Where Temple's bound loses for ¹Σ⁺, ³Σ⁺ and ³Π in LiH₅⁶⁺ (line, R = 1.5 bohr)

Two electrons move in the continuum around fixed nuclei: H(1), H(2), Li, H(3), H(4) and H(5) lie on a line in that order, with spacing R, where R = 1.5. In atomic units Ĥ = h₁ + h₂ + 1/r₁₂, with h = −∇²/2 − 1/r_H(1) − 1/r_H(2) − 3/r_Li − 1/r_H(3) − 1/r_H(4) − 1/r_H(5). Energies omit the nuclear repulsion, 3·1/1.5 + 2·3/1.5 + 2·1/3 + 2·3/3 + 2·1/4.5 + 3/4.5 + 2·1/6 + 1/7.5 ≈ 10.244. The point group is C∞v, of whose rotations about the z axis only multiples of 45° are used to sort the states. In each of the sectors ¹Σ⁺ (totally symmetric), ³Σ⁺ and ³Π (transforming like x), the levels are E₀ ≤ E₁ ≤ …, with each multiplet counted once. How is a trial function's residual spread over kinetic energy, and what does weighting it gain?

Bounds are rounded outwards (lower ones and ρ down, upper ones up), and gaps and percentages come from the printed numbers. Gaps, w and w·m are rounded up, and shares of ‖r‖² down.

Certified lower bounds on the levels of h include −6.739 (1σ), −3.776 (2σ), −3.471 (3σ), −3.047 (1π), −2.883 (4σ), −2.287 (2π) and −1.956 (3π). Their sums bound the levels of Ĥ, as the repulsion is positive. Bazley's projection, 1/r₁₂ ≥ (Q r₁₂ Q)⁻¹ with Q spanned by the pairs of 30 orbitals, restores part of it:

sector | some low configurations without repulsion | Bazley's E₀ ≥ | Bazley's E₁ ≥
¹Σ⁺ | (1σ)² −13.478, 1σ 2σ −10.515, 1σ 3σ −10.210 | −11.910 | −9.851
³Σ⁺ | 1σ 2σ −10.515, 1σ 3σ −10.210, 1σ 4σ −9.622 | −9.896 | −9.635
³Π | 1σ 1π −9.786, 1σ 2π −9.026, 1σ 3π −8.695 | −9.088 | −8.587

For a normalized ψ of K symmetrized correlated Gaussians, λ = ⟨Ĥ⟩ is an upper bound and r = (Ĥ − λ)ψ is the residual. If λ < ρ ≤ E₁, then (Ĥ − E₀)(Ĥ − ρ) ≥ 0, which gives Temple's E₀ ≥ λ − ‖r‖²/(ρ − λ). Even with half its kinetic energy, h is certified to stay above −14. So with T the electrons' kinetic energy and any s > 0, Ĥ + c ≥ (T + s)/2 for c = 28 + s/2. Dividing the product by Ĥ + c discounts the residual's short wavelengths, and gives the weighted bound E₀ ≥ λ − μ(ρ + c)/(ρ − λ) for a certified μ ≥ 2⟨r|(T + s)⁻¹|r⟩. Both norms are rounded up far enough to cover the rounding of λ.

Both norms come from m(t) = ⟨r|exp(−tT)|r⟩, in which kinetic energies above about 1/t are damped: ‖r‖² = m(0), and μ must be at least 2∫exp(−st)m(t)dt over t > 0. That integrand is convex, so trapezoids overestimate it, and any μ ≥ Σ w·m will do. The weight w is exp(−st) times the lengths of the intervals beside t, with 2/s for the unbounded one. Each sector's first table has m for several bases, and that sum for the largest, all rounded up. Its second compares some smaller bases' gaps with their error, estimated by the height δ of their λ above the best one.

¹Σ⁺ has ρ = −9.851, s = 10 and c = 33:

t | m, K = 16 | m, K = 64 | m, K = 256 | w | w·m
0 | 7.93 | 1.52 | 0.309 | 2.00×10⁻⁷ | 6.18×10⁻⁸
2×10⁻⁷ | not computed | not computed | 0.0419 | 1.00×10⁻⁶ | 4.19×10⁻⁸
1×10⁻⁶ | not computed | not computed | 0.00901 | 4.80×10⁻⁶ | 4.33×10⁻⁸
5×10⁻⁶ | not computed | 0.224 | 0.00222 | 1.90×10⁻⁵ | 4.22×10⁻⁸
2×10⁻⁵ | not computed | 0.0849 | 0.000827 | 9.50×10⁻⁵ | 7.86×10⁻⁸
0.0001 | 1.63 | 0.0327 | 0.000281 | 0.000480 | 1.35×10⁻⁷
0.0005 | 0.511 | 0.0111 | 9.69×10⁻⁵ | 0.00190 | 1.85×10⁻⁷
0.002 | 0.191 | 0.00353 | 3.46×10⁻⁵ | 0.00932 | 3.23×10⁻⁷
0.01 | 0.0519 | 0.000914 | 8.61×10⁻⁶ | 0.0435 | 3.75×10⁻⁷
0.05 | 0.0114 | 0.000161 | 1.32×10⁻⁶ | 0.116 | 1.54×10⁻⁷
0.2 | 0.00154 | 2.04×10⁻⁵ | 1.41×10⁻⁷ | 0.0474 | 6.69×10⁻⁹

The sum is at most 1.45×10⁻⁶. With μ = 1.45×10⁻⁶ and λ = −11.7403517 the gap is 1.45×10⁻⁶·23.149/1.8893517 ≤ 0.0000178, against Temple's 0.309/1.8893517 ≤ 0.164. So E₀ ∈ [−11.7403695, −11.7403517].

K | λ | δ | ‖r‖² | μ | Temple gap/δ | weighted gap/δ
1 | −10.950 | 0.790 | 40.6 | 1.18 | 47 | 31
2 | −11.531 | 0.209 | 36.0 | 0.368 | 103 | 24
4 | −11.674 | 0.0664 | 23.0 | 0.107 | 190 | 20
8 | −11.721 | 0.0194 | 13.1 | 0.0299 | 361 | 19
16 | −11.7363 | 0.00405 | 7.93 | 0.00799 | 1039 | 24

³Σ⁺ has ρ = −9.635, s = 10 and c = 33:

t | m, K = 16 | m, K = 64 | m, K = 256 | w | w·m
0 | 9.46 | 2.30 | 0.454 | 5.00×10⁻⁶ | 2.27×10⁻⁶
5×10⁻⁶ | not computed | not computed | 0.0432 | 2.00×10⁻⁵ | 8.64×10⁻⁷
2×10⁻⁵ | not computed | not computed | 0.0191 | 9.50×10⁻⁵ | 1.82×10⁻⁶
0.0001 | not computed | 0.277 | 0.00563 | 0.000480 | 2.71×10⁻⁶
0.0005 | 2.03 | 0.119 | 0.00158 | 0.00190 | 3.01×10⁻⁶
0.002 | 0.890 | 0.0495 | 0.000552 | 0.00932 | 5.15×10⁻⁶
0.01 | 0.293 | 0.0137 | 0.000138 | 0.0435 | 6.01×10⁻⁶
0.05 | 0.0646 | 0.00303 | 2.52×10⁻⁵ | 0.116 | 2.93×10⁻⁶
0.2 | 0.0113 | 0.000522 | 3.04×10⁻⁶ | 0.0474 | 1.45×10⁻⁷

The sum is at most 2.50×10⁻⁵. With μ = 2.50×10⁻⁵ and λ = −9.87064 the gap is 2.50×10⁻⁵·23.365/0.23564 ≤ 0.00248, against Temple's 0.454/0.23564 ≤ 1.93. So E₀ ∈ [−9.87312, −9.87064].

K | λ | δ | ‖r‖² | μ | Temple gap/δ | weighted gap/δ
4 | −9.715 | 0.156 | 17.4 | 0.119 | 1394 | 223
8 | −9.793 | 0.0776 | 13.4 | 0.0771 | 1093 | 147
16 | −9.845 | 0.0256 | 9.46 | 0.0378 | 1760 | 164

³Π has ρ = −8.587, s = 10 and c = 33 (its Gaussians also reach ³Φ, which Bazley's bound puts above −8.179):

t | m, K = 8 | m, K = 32 | m, K = 128 | w | w·m
0 | 7.42 | 3.57 | 0.730 | 5.00×10⁻⁶ | 3.65×10⁻⁶
5×10⁻⁶ | not computed | not computed | 0.0783 | 2.00×10⁻⁵ | 1.57×10⁻⁶
2×10⁻⁵ | not computed | 1.34 | 0.0319 | 9.50×10⁻⁵ | 3.04×10⁻⁶
0.0001 | not computed | 0.417 | 0.00974 | 0.000480 | 4.68×10⁻⁶
0.0005 | 0.957 | 0.121 | 0.00299 | 0.00190 | 5.69×10⁻⁶
0.002 | 0.485 | 0.0444 | 0.00124 | 0.00932 | 1.16×10⁻⁵
0.01 | 0.227 | 0.0142 | 0.000460 | 0.0435 | 2.01×10⁻⁵
0.05 | 0.0651 | 0.00362 | 0.000117 | 0.116 | 1.36×10⁻⁵
0.2 | 0.0144 | 0.000749 | 1.91×10⁻⁵ | 0.0474 | 9.06×10⁻⁷

The sum is at most 6.49×10⁻⁵. With μ = 6.49×10⁻⁵ and λ = −9.05877 the gap is 6.49×10⁻⁵·24.413/0.47177 ≤ 0.00336, against Temple's 0.730/0.47177 ≤ 1.55. So E₀ ∈ [−9.06213, −9.05877].

K | λ | δ | ‖r‖² | μ | Temple gap/δ | weighted gap/δ
2 | −8.854 | 0.205 | 22.5 | 0.270 | 411 | 120
4 | −8.985 | 0.0738 | 16.1 | 0.0831 | 548 | 69
8 | −9.030 | 0.0288 | 7.42 | 0.0282 | 582 | 54

At most 2.72 m(t) of ‖r‖² can lie at kinetic energies T < 1/t, so the rest lies higher. That share is shown for the largest basis, using a lower bound on its ‖r‖². The table also gives the factors by which the error and the two norms fall as K grows, and the enclosure's width relative to the ionization energy (the ion's ground energy, from a separate trial function, less this level's upper bound: −6.726 + 11.740 = 5.014 for ¹Σ⁺, −6.726 + 9.870 = 3.144 for ³Σ⁺, −6.726 + 9.058 = 2.332 for ³Π).

sector | share of ‖r‖² | K | δ falls by | μ by | ‖r‖² by | width | seconds for the largest basis
¹Σ⁺ | 1 − 2.72·0.00901/0.308 ≥ 92% at T > 1000000 | 4 → 16 | 16 | 13 | 2.9 | 0.00036% | 110
³Σ⁺ | 1 − 2.72·0.0432/0.453 ≥ 74% at T > 200000 | 4 → 16 | 6.1 | 3.1 | 1.8 | 0.079% | 87
³Π | 1 − 2.72·0.0783/0.729 ≥ 70% at T > 200000 | 2 → 8 | 7.1 | 9.6 | 3.0 | 0.14% | 55